The ground-state spin of Fe₆ as an offset stack of two triangles

Sites 1, 3, 4, 6 are Fe³⁺ (s = 5/2); sites 2, 5 are Fe²⁺ (s = 2). H = Σ J Sᵢ·Sⱼ over 9 bonds (model values, cm⁻¹):
J = 10 on 1–3, 3–4, 4–6
J = 6 on 1–2, 2–3, 2–4, 3–5, 4–5, 5–6
Without diagonalizing, which total spin from 0 to 14 has the least energy E(S)? M is the total Sᶻ.

Bounds are rounded outwards (lower ones down, upper ones up). Differences and the percentage come from the printed bounds.

Lieb–Mattis fails on the loop 1–2–3–1, with its 3 antiferromagnetic bonds. A best collinear state turns 2, 3, 6 down and frustrates 2–3, 4–5, for an energy −367.5 + 2×60 = −247.5 and |M| = 0.

S(A) sums the spins on the sites A, and a ⊗ b → c gives the sizes of two spins and of their sum. In a coupled state Sᵢ acts as gᵢS(A) (projection theorem), with g = 1 at first. Joining A to B adds the energy K times the product S(A)·S(B), where K = Σ J gᵢgⱼ over the bonds between them:
  Align S(1,4) to 5: g = 1/2.
  Align S(3,6) to 5: g = 1/2.
  S(1,4) with S₂, 5 ⊗ 2 → 3: product (12 − 30 − 6)/2 = −12, K = 2×6×(1/2) = 6, energy −72; g scales by (30 − 12)/12 = 3/2 and −1/2.
  S(1,2,4) with S₅, 3 ⊗ 2 → 5: product (30 − 12 − 6)/2 = 6, K = 6×(3/4) = 4.5, energy 27; g scales by (12 + 6)/30 = 3/5 and 2/5.
  S(1,2,4,5) with S(3,6), 5 ⊗ 5 → 0: product (0 − 30 − 30)/2 = −30, K = 3×10×(9/20)×(1/2) + 6×(−3/10)×(1/2) + 2×6×(2/5)×(1/2) = 8.25, energy −247.5.
So min E ≤ −72 + 27 − 247.5 = −292.5, with S = 0. A matrix-product state certifies E(0) ≤ −296.34. Any sector with a lower bound above that is out.

Split H − 22.5M into solvable pieces, whose minima add up to a lower bound. M′ is a piece's own M:
  1.5 S₁·S₂ − 4M′ is least at 5/2 ⊗ 2 → 5/2: 1.5×(−3) − 4×(5/2) = −14.5; likewise S₅·S₆
  S₁·S₃ − 2M′ is least at 5/2 ⊗ 5/2 → 1: −7.75 − 2×1 = −9.75; likewise S₄·S₆
  S₃·S(1,5) − 3M′ is least at 5/2 ⊗ 9/2 → 2: −13.75 − 3×2 = −19.75; likewise S₄·S(2,6)
  3.5 S₃·S(1,4,5) is least at 5/2 ⊗ 7 → 9/2: 3.5×(−20) = −70; likewise S₄·S(2,3,6)
  2.25 S(1,2,3)² − 13.5M′ is least at spin 2: 2.25×6 − 13.5×2 = −13.5; likewise S(4,5,6)²
  0.75 S(2,3,4)² − 2M′ is least at spin 1: 0.75×2 − 2×1 = −0.5; likewise S(3,4,5)²
Bonds in several pieces get their full J: 4.5 + 1.5 = 6 on 1–2, 2–3; 4.5 + 3.5 + 2×1 = 10 on 1–3; 3.5 + 1.5 + 1 = 6 on 2–4; 2×3.5 + 2×1.5 = 10 on 3–4 (and bonds equivalent by symmetry). The pieces' fields total 13.5 + 4 + 3 + 2 = 22.5 on 1, 2, 5, 6; 13.5 + 3 + 3×2 = 22.5 on 3, 4. Subtract the squares' s(s+1) terms, 141. The sum is −2×14.5 − 2×9.75 − 2×19.75 − 2×70 − 2×13.5 − 2×0.5 − 141 = −397, so at M = S, E(S) ≥ −397 + 22.5S. That reaches −296.34 at S ≈ 4.47, and excludes S ≥ 5.

A moment bound minimizes ⟨H⟩ requiring only ⟨O†O⟩ ≥ 0 for spin polynomials O of a given degree (at degree 3, scalars and vectors on connected sites), and that S² acts as S(S+1) in the moments used. Optimality adds two facts about a sector's lowest state: ⟨[H, Sᵢ·Sⱼ×Sₖ]⟩ = 0, and ⟨[O, [H, O]]⟩ ≥ 0 for O = Σ c Sᵢ·Sⱼ. Certified bounds on E(S) (costs are for S = 0), with a dash where one wasn't run:
S | multiplets | degree 1 (9 moments, <0.1 s) ≥ | degree 2 (75, <0.1 s) ≥ | + optimality (75, 0.1 s) ≥ | + degree 3 (309, 2 s) ≥ | trial ≤
0 | 90 | −349.45 | −296.50 | −296.46 | −296.37 | −296.34
1 | 255 | −346.56 | −293.75 | −293.60 | −293.12 | −293.09
2 | 381 | −340.03 | −287.08 | – | – | –
3 | 454 | −329.07 | −275.66 | – | – | –
4 | 470 | −313.12 | −259.02 | – | – | –
At S = 0 the degree 3 minimization didn't converge, so that bound holds but may be needlessly low.
The spins not listed are already excluded.

Degree 1 removes none; degree 2 removes S = 1 to 4. E(0) is enclosed to 0.03 cm⁻¹ (0.010% of 296.34). So the ground state has S = 0, as the collinear state suggests. The lowest level of another spin lies between −293.12 + 296.34 = 3.22 and −293.09 + 296.37 = 3.28 cm⁻¹ higher.

Uncertified, symmetrized ⟨Sᵢ·Sⱼ⟩ at S = 0 in the last relaxation (trial state in brackets), for one bond of each symmetry class: −6.18 (−6.18) on 1–2, −7.24 (−7.24) on 1–3, 4.91 (4.91) on 2–3, −5.61 (−5.61) on 2–4, −6.89 (−6.89) on 3–4.